Density-matrix bounds for H₂PO⁻ as the P–O bond stretches, (6e, 6o)

The model geometry is Cs, with these bond lengths in Å: P–O 1.54; each P–H 1.51. Angles: H1–P–H2 84°, H1–P–O 109°. From there P–O is set to r = 1.3, 1.54, 1.8, 2.2, 2.6 and 3.1 Å, the pieces moving rigidly. At each point H is the Coulomb Hamiltonian of 6 electrons in the 6 natural orbitals of a ¹A′ CASSCF/cc-pVDZ solution, with 10 inner orbitals (8 a′, 2 a″) kept full. This finite model is defined by its integrals in double precision, and its lower bounds say nothing about the continuum.

Orbitals at 1.54 Å (Cs labels; main atomic weights):
1 (a′): σ(P–O); O 2p 45%, P 3p 33%
2 (a′): σ(P–O, P–H); H 1s 45%, P 3p 30%
3 (a″): σ(P–H); H 1s 63%, P 3p 31%
4 (a′): σ*(P–O, P–H); H 1s 35%, P 3p 29%, P 3s 21%
5 (a″): σ*(P–H); P 3p 49%, H 1s 36%
6 (a′): σ*(P–O); P 3p 45%, O 2p 13%, non-valence 26%

E(r) is H's lowest singlet eigenvalue, in millihartree (mEh) from −416.728 hartree. The correlation energy will mean its depth below the restricted Hartree–Fock solution of H that is reached from Φ, the closed-shell determinant of these orbitals with most weight in that state. How do the lower bounds hold up along this path, and do MP2 or coupled cluster fall below them?

Energy bounds are rounded outwards (lower ones down, upper ones up), and MP2, CCSD and CCSD(T) energies towards E. The bounds' gaps, and the percentages that follow, come from the printed numbers.

⟨H⟩ is linear in the one- and two-electron density matrices (the moments), so its minimum under conditions that every state obeys is a lower bound, here certified in interval arithmetic. The minimizing moments are called the optimum. With annihilators a, occupations n = a†a and their total N, ⟨B†B⟩ ≥ 0 for any linear combination B of monomials aa (D), a†a† (Q) or a†a (G). For aaa (T1) or a†aa (T2), the three-electron terms cancel in ⟨B†B + BB†⟩ ≥ 0. The moments are spin-invariant, and obey the sum rules ⟨X(N − 6)⟩ = ⟨XS_z⟩ = 0 for X = 1 or a†a.

Full CI gives the trial state Ψ (¹A′), which is numerically exact, so the gaps below are the lower bounds' own slack.
r | natural occupations | weight of Φ | correlation energy | E ≤
1.3 Å | 1.99 1.98 1.98 0.03 0.02 0.01 | 0.97 | 42.2 | 41.748
1.54 Å | 1.98 1.98 1.97 0.03 0.02 0.01 | 0.97 | 48.1 | −47.931
1.8 Å | 1.98 1.97 1.95 0.06 0.03 0.02 | 0.95 | 60.7 | −25.273
2.2 Å | 1.98 1.97 1.84 0.16 0.03 0.03 | 0.89 | 82.3 | 28.540
2.6 Å | 1.97 1.97 1.72 0.28 0.03 0.03 | 0.83 | 97.5 | 66.721
3.1 Å | 1.97 1.97 1.50 0.50 0.03 0.03 | 0.73 | 120 | 94.766

Lower bounds, with each gap as a share of the correlation energy:
r | DQ | DQG | DQG+T1 | DQG+T1+T2
1.3 Å | 9.6 (76%) | 40.353 (3.3%) | 41.558 (0.45%) | 41.740 (0.019%)
1.54 Å | −83.2 (73%) | −49.372 (3.0%) | −48.131 (0.42%) | −47.939 (0.017%)
1.8 Å | −73.1 (79%) | −27.49 (3.7%) | −25.538 (0.44%) | −25.284 (0.018%)
2.2 Å | −25.9 (66%) | 25.47 (3.7%) | 28.206 (0.41%) | 28.521 (0.023%)
2.6 Å | 7.2 (61%) | 63.42 (3.4%) | 66.344 (0.39%) | 66.700 (0.022%)
3.1 Å | 28.8 (55%) | 91.54 (2.7%) | 94.398 (0.31%) | 94.745 (0.018%)
mean seconds | 0.04 | 0.07 | 0.1 | 0.6

Next is the DQG optimum, uncertified. An eigenvalue is the least value of a condition's mean square over B with coefficients of norm 1 (– if above −10⁻⁵).
r | DQG gap | largest difference from Ψ's occupations | T1 eigenvalue | T2 eigenvalue | gap closed by T1
1.3 Å | 1.395 | 0.0015 | −0.0018 | −0.0027 | 86%
1.54 Å | 1.441 | 0.0019 | −0.0022 | −0.0036 | 86%
1.8 Å | 2.217 | 0.0029 | −0.0036 | −0.0050 | 88%
2.2 Å | 3.07 | 0.0039 | −0.0051 | −0.0075 | 89%
2.6 Å | 3.301 | 0.0037 | −0.0061 | −0.0088 | 89%
3.1 Å | 3.226 | 0.0060 | −0.0064 | −0.010 | 89%

At 1.54 Å, Ψ has the leading weights |222000⟩ 0.968, |211110⟩ 0.0074, |220020⟩ 0.0048 (digits are occupations of that point's natural orbitals, in order). The DQG optimum violates T1, for example on orbitals 1 [σ(P–O)], 2 [σ(P–O, P–H)], 3 [σ(P–H)], 4 [σ*(P–O, P–H)], 5 [σ*(P–H)] and 6 [σ*(P–O)]. Take B₁ = a₅↑a₂↑a₁↑, B₂ = a₄↑a₃↑a₁↑ and B₃ = a₆↑a₃↑a₂↑ (braces are anticommutators).
rounded mean of | Ψ | DQG
{B₁†, B₁} = n₁↑n₂↑n₅↑ + (1−n₁↑)(1−n₂↑)(1−n₅↑) = 1 − n₁↑ − n₂↑ − n₅↑ + n₁↑n₂↑ + n₁↑n₅↑ + n₂↑n₅↑ | 0.00762 | 0.00728
{B₂†, B₂} = n₁↑n₃↑n₄↑ + (1−n₁↑)(1−n₃↑)(1−n₄↑) | 0.00534 | 0.00499
{B₃†, B₃} = n₂↑n₃↑n₆↑ + (1−n₂↑)(1−n₃↑)(1−n₆↑) | 0.00348 | 0.00367
{B₁†, B₂} = [n₁↑ + (1−n₁↑)]a†₂↑a†₅↑a₄↑a₃↑ = a†₂↑a†₅↑a₄↑a₃↑ | 0.00578 | 0.00610
{B₁†, B₃} = −[n₂↑ + (1−n₂↑)]a†₁↑a†₅↑a₆↑a₃↑ = −a†₁↑a†₅↑a₆↑a₃↑ | −0.00107 | −0.00048
{B₂†, B₃} = [n₃↑ + (1−n₃↑)]a†₁↑a†₄↑a₆↑a₂↑ = a†₁↑a†₄↑a₆↑a₂↑ | −0.00250 | −0.00227
For B = 2B₁ − 3B₂ − B₃, the last column gives ⟨B†B + BB†⟩ = 4×0.00728 + 9×0.00499 + 0.00367 − 12×0.00610 + 4×0.00048 − 6×0.00227 = −0.00720, against 0.00194 in Ψ. Alone, this 3×3 block gives E ≥ −49.313, closing 4.1% of the gap.

That optimum also violates T2, for example on orbitals 1 [σ(P–O)], 2 [σ(P–O, P–H)] and 3 [σ(P–H)]. Take B₁ = a†₃↓a₃↑a₁↑ and B₂ = a†₁↓a₂↑a₁↑.
rounded mean of | Ψ | DQG
{B₁†, B₁} = n₁↑n₃↑(1−n₃↓) + (1−n₁↑)(1−n₃↑)n₃↓ = n₃↓ + n₁↑n₃↑ − n₁↑n₃↓ − n₃↑n₃↓ | 0.0045 | 0.0037
{B₂†, B₂} = n₁↑(1−n₁↓)n₂↑ + (1−n₁↑)n₁↓(1−n₂↑) | 0.0009 | 0.0002
{B₁†, B₂} = [n₁↑ + (1−n₁↑)]a†₁↓a†₃↑a₃↓a₂↑ = a†₁↓a†₃↑a₃↓a₂↑ | −0.0019 | −0.0016
In the last column the cross term's size exceeds the Cauchy–Schwarz limit √(0.0037×0.0002) = 0.0009. For B = B₁ + 2B₂, ⟨B†B + BB†⟩ = 0.0037 + 4×0.0002 − 4×0.0016 = −0.0019, against 0.0005 in Ψ. Alone, this 2×2 block gives E ≥ −49.359, closing 0.9% of the gap.

At 2.6 Å, where the DQG gap is largest in mEh, Ψ has the leading weights |222000⟩ 0.832, |220200⟩ 0.137, |112011⟩ 0.010. The DQG optimum violates T1, for example on orbitals 1, 2 [σ(P–H)] and 6 [σ*(P–H)]. Take B₁ = a₆↑a₂↓a₂↑ and B₂ = a₆↑a₁↓a₁↑.
rounded mean of | Ψ | DQG
{B₁†, B₁} = n₂↑n₂↓n₆↑ + (1−n₂↑)(1−n₂↓)(1−n₆↑) = 1 − n₂↑ − n₂↓ − n₆↑ + n₂↑n₂↓ + n₂↑n₆↑ + n₂↓n₆↑ | 0.0116 | 0.0131
{B₂†, B₂} = n₁↑n₁↓n₆↑ + (1−n₁↑)(1−n₁↓)(1−n₆↑) | 0.0048 | 0.0033
{B₁†, B₂} = [n₆↑ + (1−n₆↑)]a†₂↑a†₂↓a₁↓a₁↑ = a†₂↑a†₂↓a₁↓a₁↑ | 0.0069 | 0.0091
In the last column the cross term's size exceeds the Cauchy–Schwarz limit √(0.0131×0.0033) = 0.0066. For B = B₁ − 2B₂, ⟨B†B + BB†⟩ = 0.0131 + 4×0.0033 − 4×0.0091 = −0.0101, against 0.0032 in Ψ. Alone, this 2×2 block gives E ≥ 63.58, closing 4.8% of the gap.

That optimum also violates T2, for example on orbitals 1 [σ(P–H)], 3 [σ(P–O)], 4 [σ*(P–O)] and 6 [σ*(P–H)]. Take B₁ = a†₃↓a₄↓a₁↑ and B₂ = a†₃↓a₆↓a₃↑.
rounded mean of | Ψ | DQG
{B₁†, B₁} = n₁↑(1−n₃↓)n₄↓ + (1−n₁↑)n₃↓(1−n₄↓) = n₃↓ − n₁↑n₃↓ + n₁↑n₄↓ − n₃↓n₄↓ | 0.1496 | 0.1472
{B₂†, B₂} = n₃↑(1−n₃↓)n₆↓ + (1−n₃↑)n₃↓(1−n₆↓) | 0.0016 | −0.0004
{B₁†, B₂} = [(1−n₃↓) + n₃↓]a†₁↑a†₄↓a₆↓a₃↑ = a†₁↑a†₄↓a₆↓a₃↑ | −0.0093 | −0.0174
The last column's −0.0004 for B₂ is already impossible, and the cross term makes it worse. For B = B₁ + 6B₂, ⟨B†B + BB†⟩ = 0.1472 − 36×0.0004 − 12×0.0174 = −0.0760, against 0.0956 in Ψ. Alone, this 2×2 block gives E ≥ 63.56, closing 4.2% of the gap.

At 3.1 Å, Ψ has the leading weights |222000⟩ 0.726, |220200⟩ 0.241, |112011⟩ 0.0096. The DQG optimum violates T1, for example on orbitals 1, 2 [σ(P–H)] and 6 [σ*(P–H)]. Take B₁ = a₆↑a₂↓a₂↑ and B₂ = a₆↑a₁↓a₁↑.
rounded mean of | Ψ | DQG
{B₁†, B₁} = n₂↑n₂↓n₆↑ + (1−n₂↑)(1−n₂↓)(1−n₆↑) = 1 − n₂↑ − n₂↓ − n₆↑ + n₂↑n₂↓ + n₂↑n₆↑ + n₂↓n₆↑ | 0.0120 | 0.0137
{B₂†, B₂} = n₁↑n₁↓n₆↑ + (1−n₁↑)(1−n₁↓)(1−n₆↑) | 0.0048 | 0.0032
{B₁†, B₂} = [n₆↑ + (1−n₆↑)]a†₂↑a†₂↓a₁↓a₁↑ = a†₂↑a†₂↓a₁↓a₁↑ | 0.0071 | 0.0094
In the last column the cross term's size exceeds the Cauchy–Schwarz limit √(0.0137×0.0032) = 0.0066. For B = B₁ − 2B₂, ⟨B†B + BB†⟩ = 0.0137 + 4×0.0032 − 4×0.0094 = −0.0111, against 0.0028 in Ψ. Alone, this 2×2 block, the better of two tried, gives E ≥ 91.68, closing 4.3% of the gap.

MP2, CCSD (iterated from the CISD amplitudes) and CCSD(T) are floating-point values for the same H, on the restricted Hartree–Fock solution that Φ relaxes to. A value below a lower bound is marked with the first rung that shows it. A ? means that the printed bounds do not decide. Unmarked values lie above E.
r | HOMO–LUMO gap (hartree) | MP2 | CCSD | CCSD(T)
1.3 Å | 0.95 | 55.4 | 41.835 | 41.771
1.54 Å | 0.93 | −31.5 | −47.860 | −47.911
1.8 Å | 0.84 | −2.5 | −25.170 | −25.238
2.2 Å | 0.53 | 63.2 | 28.726 | 28.595
2.6 Å | 0.38 | 109.9 | 66.98 | 66.702 ?
3.1 Å | 0.28 | 150.2 | 95.08 | 94.13 < DQG+T1
CCSD(T) is below this H's exact energy at 3.1 Å, by at least 94.745 − 94.13 = 0.615 mEh (0.51% of the correlation energy).

One point's lower bound and another's upper bound enclose E(3.1 Å) − E(1.54 Å), which the trial energies put at 142.697.
conditions | at least | at most | width over that
DQG | 91.54 − (−47.931) = 139.471 | 94.766 − (−49.372) = 144.138 | 3.3%
DQG+T1 | 94.398 − (−47.931) = 142.329 | 94.766 − (−48.131) = 142.897 | 0.40%
DQG+T1+T2 | 94.745 − (−47.931) = 142.676 | 94.766 − (−47.939) = 142.705 | 0.020%
DQG proves that 1.54 Å is the lowest of these points in this orbital space, whereas DQ cannot rule out 1.8 Å.